An interlayer exciton

The carriers' planes are d = 0.5 apart, so v = 1/√(r² + 0.25). In excitonic units the relative motion in the continuum plane has H = −½∇² + V, with V = −v. Enclose E, the second level with angular momentum m = 2.

Bounds are rounded outwards (lower ones down, upper ones up), and coefficients so as to lower each tangent and raise the parabola. Gaps and percentages come from the printed numbers.

On radial functions, with measure r dr, H = −½(d²/dr² + (1/r)d/dr) + 2/r² + V. Near 0, v ≈ 2 − 4r², and far out v ≈ 1/r − 0.125/r³. Since V ≥ −1/r, the Coulomb level with one node, n = 7/2, gives E ≥ −1²/(2·3.5²) = −2/49. V is convex in 1/r, so it lies above its tangent at r = 12, −0.00015 − 0.9975/r. Hence E ≥ −0.00015 − 0.9975²/(2·3.5²) ≥ −0.04077. V is concave in r², so it lies below the parabola −0.05998 + 0.00003199r² that touches at r = 25. Its frequency is ω = √0.00006398, so E ≤ −0.05998 + 5ω ≤ −0.01998.

Some values, each from the unrounded v:
r | r·v | V | tangent | parabola
0.5 | 0.707 | −1.41 | −2.00 | −0.0600
2 | 0.970 | −0.485 | −0.499 | −0.0599
4 | 0.992 | −0.248 | −0.250 | −0.0595
8 | 0.998 | −0.125 | −0.125 | −0.0579
10 | 0.999 | −0.0999 | −0.0999 | −0.0568
20 | 1.00 | −0.0500 | −0.0500 | −0.0472
40 | 1.00 | −0.0250 | −0.0251 | −0.00880
80 | 1.00 | −0.0125 | −0.0126 | 0.145

Temple's E ≥ ⟨H⟩ − variance/(ρ − ⟨H⟩) needs a floor ρ under all but two levels of m = 2. The tangent at r = 20, with n = 9/2, gives −0.00004 − 0.9991²/(2·4.5²) ≥ −0.02469. That is used as ρ.

Lehmann's and Ritz's bounds from r² (1 + αr)exp(−αr), with a geometric sequence of α chosen afresh in each row. The moments (uncertified) are Ritz's, and the variance is that of the mixture with the highest Temple bound. Gaps are relative to the binding at the best upper bound.
functions | first α | ratio | ⟨r⟩ | ⟨v⟩ | variance | lower | upper | gap/binding | seconds, given the α
2 | 0.2 | 3 | 19.0 | 0.0730 | 4.1e-5 | −0.0424 | −0.0395 | 0.072 | 0.01
3 | 0.24 | 2 | 17.5 | 0.0768 | 4.1e-6 | −0.04063 | −0.04036 | 0.0067 | 0.01
4 | 0.3 | 1.5 | 15.8 | 0.0845 | 7.2e-6 | −0.04067 | −0.04026 | 0.010 | 0.01
6 | 0.3 | 1.3 | 16.6 | 0.0805 | 5.2e-7 | −0.040479 | −0.040450 | 7.2e-4 | 0.02
9 | 0.08 | 1.5 | 16.7 | 0.0803 | 1.3e-8 | −0.04045828 | −0.04045808 | 4.9e-6 | 0.02
13 | 0.08 | 1.5 | 16.7 | 0.0803 | 1.0e-8 | −0.040458140 | −0.040458089 | 1.3e-6 | 0.03
18 | 0.2 | 1.2 | 16.7 | 0.0802 | 7.8e-13 | −0.040458098970 | −0.040458098922 | 1.2e-9 | 0.04

So −0.040458098970 ≤ E ≤ −0.040458098922. Half of the variance comes from r < 7.0 with two functions, and from r < 0.52 with 18. Relative to the binding energy, the earlier lower bounds fall short of the best upper one by 0.89% (Coulomb) and 0.77% (tangent).

Varying d:
d | tangent | parabola | lower | upper
0.175 | −0.04082 | −0.01998 | −0.040770 | −0.040769
0.35 | −0.0408 | −0.01998 | −0.040635 | −0.040634
0.5 | −0.04077 | −0.01998 | −0.040459 | −0.040458
0.7 | −0.0407 | −0.01997 | −0.040155 | −0.040154
1.4 | −0.04032 | −0.01992 | −0.038730 | −0.038728